Density-matrix bounds for HBP as P–B–H bends, (5e, 5o)

The model geometry is linear, with these bond lengths in Å: B–P 1.73; B–H 1.19. From there the angle P–B–H is set to θ = 90°, 105°, 120°, 135°, 150°, 165° and 180°. At each point H is the Coulomb Hamiltonian of 5 electrons in the 5 natural orbitals of a ²A″ CASSCF/cc-pVDZ solution, with 8 inner orbitals (7 a′, 1 a″) kept full. This finite model is defined by its integrals in double precision, and its lower bounds say nothing about the continuum.

Orbitals at 165° (Cs labels; main atomic weights):
1 (a′): on P; P 3s 55%, P 3p 39%
2 (a′): in-plane π(B–P); P 3p 61%, B 2p 32%
3 (a″): π(B–P); P 3p 70%, B 2p 29%
4 (a′): in-plane π*(B–P); B 2p 56%, P 3p 37%
5 (a″): π*(B–P); B 2p 54%, P 3p 26%, non-valence 20%

E(θ) is H's lowest doublet eigenvalue, in millihartree (mEh) from −365.929 hartree. The correlation energy will mean its depth below Φ, the high-spin determinant of these orbitals with most weight in that state. How do the lower bounds hold up along this path, and what do they prove about its shape?

Energy bounds are rounded outwards (lower ones down, upper ones up). The gaps and percentages that follow come from the printed numbers.

⟨H⟩ is linear in the one- and two-electron density matrices (the moments), so its minimum under conditions that every state obeys is a lower bound, here certified in interval arithmetic. The minimizing moments are called the optimum. With annihilators a, occupations n = a†a and their total N, ⟨B†B⟩ ≥ 0 for any linear combination B of monomials aa (D), a†a† (Q) or a†a (G). For aaa (T1) or a†aa (T2), the three-electron terms cancel in ⟨B†B + BB†⟩ ≥ 0. With S_z = S = 1/2, the sum rules are ⟨X(N↑ − 3)⟩ = ⟨X(N↓ − 2)⟩ = ⟨XS₊⟩ = 0 for X = 1 or a†a.

Full CI gives the trial state Ψ (²A″), which is numerically exact, so the gaps below are the lower bounds' own slack.
θ | natural occupations | weight of Φ | correlation energy | E ≤
90° | 1.98 1.78 1.00 0.22 0.02 | 0.87 | 59.4 | 36.335
105° | 1.98 1.81 1.00 0.19 0.02 | 0.89 | 56.3 | 11.738
120° | 1.98 1.85 1.00 0.15 0.03 | 0.91 | 51.1 | −7.786
135° | 1.98 1.89 0.99 0.11 0.03 | 0.93 | 46.2 | −22.731
150° | 1.98 1.91 0.99 0.09 0.03 | 0.94 | 42.2 | −33.093
165° | 1.97 1.93 0.99 0.07 0.03 | 0.95 | 39.3 | −38.820
180° | 1.97 1.94 0.99 0.07 0.03 | 0.95 | 37.9 | −40.363

Lower bounds, with each gap as a share of the correlation energy:
θ | DQ | DQG | DQG+T1 | DQG+T1+T2
90° | −39.4 (128%) | 31.19 (8.7%) | 35.477 (1.4%) | 36.308 (0.045%)
105° | −63.7 (134%) | 7.84 (6.9%) | 11.132 (1.1%) | 11.721 (0.030%)
120° | −81.6 (144%) | −11.33 (6.9%) | −8.434 (1.3%) | −7.801 (0.029%)
135° | −92.7 (151%) | −26.02 (7.1%) | −23.405 (1.5%) | −22.743 (0.026%)
150° | −100.3 (159%) | −36.19 (7.3%) | −33.757 (1.6%) | −33.103 (0.024%)
165° | −105.0 (168%) | −41.90 (7.8%) | −39.488 (1.7%) | −38.830 (0.025%)
180° | −107.0 (176%) | −43.98 (9.5%) | −41.303 (2.5%) | −40.383 (0.053%)
mean seconds | 0.03 | 0.05 | 0.1 | 0.5

Next is the DQG optimum, uncertified. An eigenvalue is the least value of a condition's mean square over B with coefficients of norm 1 (– if above −10⁻⁵). At 90° and 180° another doublet is so close that the optimum may resemble a mixture of states.
θ | DQG gap | largest difference from Ψ's occupations | T1 eigenvalue | T2 eigenvalue | gap closed by T1
90° | 5.145 | 0.20 | −0.015 | −0.021 | 83%
105° | 3.898 | 0.046 | −0.012 | −0.015 | 84%
120° | 3.544 | 0.028 | −0.0095 | −0.014 | 82%
135° | 3.289 | 0.020 | −0.0083 | −0.013 | 80%
150° | 3.097 | 0.020 | −0.0084 | −0.013 | 79%
165° | 3.08 | 0.035 | −0.0091 | −0.013 | 78%
180° | 3.617 | 0.18 | −0.012 | −0.014 | 74%

At 90°, where the DQG gap is largest in mEh, Ψ has the leading weights |22100⟩ 0.871, |20120⟩ 0.103, |21110⟩ 0.0085 (digits are occupations of that point's natural orbitals, in order). The DQG optimum violates T2, for example on orbitals 2 [in-plane π(B–P)], 3 [π(B–P)], 4 [in-plane π*(B–P)] and 5 [π*(B–P)]. Take B₁ = a†₄↓a₅↑a₃↑ and B₂ = a†₂↓a₅↑a₃↑ (braces are anticommutators).
rounded mean of | Ψ | DQG
{B₁†, B₁} = n₃↑(1−n₄↓)n₅↑ + (1−n₃↑)n₄↓(1−n₅↑) = n₄↓ − n₃↑n₄↓ + n₃↑n₅↑ − n₄↓n₅↑ | 0.009 | 0.000
{B₂†, B₂} = (1−n₂↓)n₃↑n₅↑ + n₂↓(1−n₃↑)(1−n₅↑) | 0.002 | 0.000
{B₁†, B₂} = −[n₃↑n₅↑ − (1−n₃↑)(1−n₅↑)]a†₂↓a₄↓ = (1 − n₃↑ − n₅↑)a†₂↓a₄↓ | 0.000 | −0.005
In the last column B₁ has a mean square of about zero, which by Cauchy–Schwarz leaves no room for such a cross term. For B = B₁ + B₂, ⟨B†B + BB†⟩ = 0.000 + 0.000 − 2×0.005 = −0.010, against 0.011 in Ψ. Alone, this 2×2 block gives E ≥ 31.29, closing 1.9% of the gap.

That optimum also violates T1, for example on orbitals 1 [on P], 3 [π(B–P)] and 5 [π*(B–P)]. For B = a₅↑a₃↓a₁↓, {B†, B} = n₁↓n₃↓n₅↑ + (1−n₁↓)(1−n₃↓)(1−n₅↑) = 1 − n₁↓ − n₃↓ − n₅↑ + n₁↓n₃↓ + n₁↓n₅↑ + n₃↓n₅↑ has the mean 0.001 in Ψ, but −0.004 in that optimum. Alone, this inequality gives E ≥ 31.27, closing 1.6% of the gap.

At 165°, Ψ has the leading weights |22100⟩ 0.945, |20120⟩ 0.027, |21011⟩ 0.013. The DQG optimum violates T1, for example on orbitals 1 [on P], 3 [π(B–P)] and 5 [π*(B–P)]. For B = a₅↑a₃↓a₁↓, {B†, B} = n₁↓n₃↓n₅↑ + (1−n₁↓)(1−n₃↓)(1−n₅↑) = 1 − n₁↓ − n₃↓ − n₅↑ + n₁↓n₃↓ + n₁↓n₅↑ + n₃↓n₅↑ has the mean 0.002 in Ψ, but −0.005 in that optimum. Alone, this inequality gives E ≥ −41.78, closing 3.9% of the gap.

That optimum also violates T2, for example on orbitals 1 [on P], 2 [in-plane π(B–P)], 3 [π(B–P)], 4 [in-plane π*(B–P)] and 5 [π*(B–P)]. Take B₁ = a†₄↓a₃↑a₁↓ and B₂ = a†₂↓a₅↑a₁↓.
rounded mean of | Ψ | DQG
{B₁†, B₁} = n₁↓n₃↑(1−n₄↓) + (1−n₁↓)(1−n₃↑)n₄↓ = n₄↓ + n₁↓n₃↑ − n₁↓n₄↓ − n₃↑n₄↓ | 0.946 | 0.948
{B₂†, B₂} = n₁↓(1−n₂↓)n₅↑ + (1−n₁↓)n₂↓(1−n₅↑) | 0.011 | 0.006
{B₁†, B₂} = −[n₁↓ + (1−n₁↓)]a†₂↓a†₃↑a₅↑a₄↓ = −a†₂↓a†₃↑a₅↑a₄↓ | −0.087 | −0.095
In the last column the cross term's size exceeds the Cauchy–Schwarz limit √(0.948×0.006) = 0.075. For B = B₁ + 8B₂, ⟨B†B + BB†⟩ = 0.948 + 64×0.006 − 16×0.095 = −0.188, against 0.258 in Ψ. Alone, this 2×2 block gives E ≥ −41.87, closing 1.0% of the gap.

At 180°, Ψ has the leading weights |22100⟩ 0.947, |20120⟩ 0.024, |21011⟩ 0.014. The DQG optimum violates T1, for example on orbitals 1 [on P], 2, 3 [π(B–P)] and 4, 5 [π*(B–P)]. Take B₁ = a₃↑a₂↓a₁↓ and B₂ = a₅↑a₄↓a₁↓.
rounded mean of | Ψ | DQG
{B₁†, B₁} = n₁↓n₂↓n₃↑ + (1−n₁↓)(1−n₂↓)(1−n₃↑) = 1 − n₁↓ − n₂↓ − n₃↑ + n₁↓n₂↓ + n₁↓n₃↑ + n₂↓n₃↑ | 0.947 | 0.783
{B₂†, B₂} = n₁↓n₄↓n₅↑ + (1−n₁↓)(1−n₄↓)(1−n₅↑) | 0.009 | 0.004
{B₁†, B₂} = [n₁↓ + (1−n₁↓)]a†₂↓a†₃↑a₅↑a₄↓ = a†₂↓a†₃↑a₅↑a₄↓ | 0.090 | 0.091
In the last column the cross term's size exceeds the Cauchy–Schwarz limit √(0.783×0.004) = 0.056. For B = B₁ − 6B₂, ⟨B†B + BB†⟩ = 0.783 + 36×0.004 − 12×0.091 = −0.165, against 0.191 in Ψ. Alone, this 2×2 block, the better of two tried, gives E ≥ −43.87, closing 3.0% of the gap.

One point's lower bound and another's upper bound enclose E(90°) − E(180°), which the trial energies put at 76.698.
conditions | at least | at most | width over that
DQG | 31.19 − (−40.363) = 71.553 | 36.335 − (−43.98) = 80.315 | 11%
DQG+T1 | 35.477 − (−40.363) = 75.84 | 36.335 − (−41.303) = 77.638 | 2.3%
DQG+T1+T2 | 36.308 − (−40.363) = 76.671 | 36.335 − (−40.383) = 76.718 | 0.061%
DQG+T1 proves that 180° is the lowest of these points in this orbital space, whereas DQG cannot rule out 165°.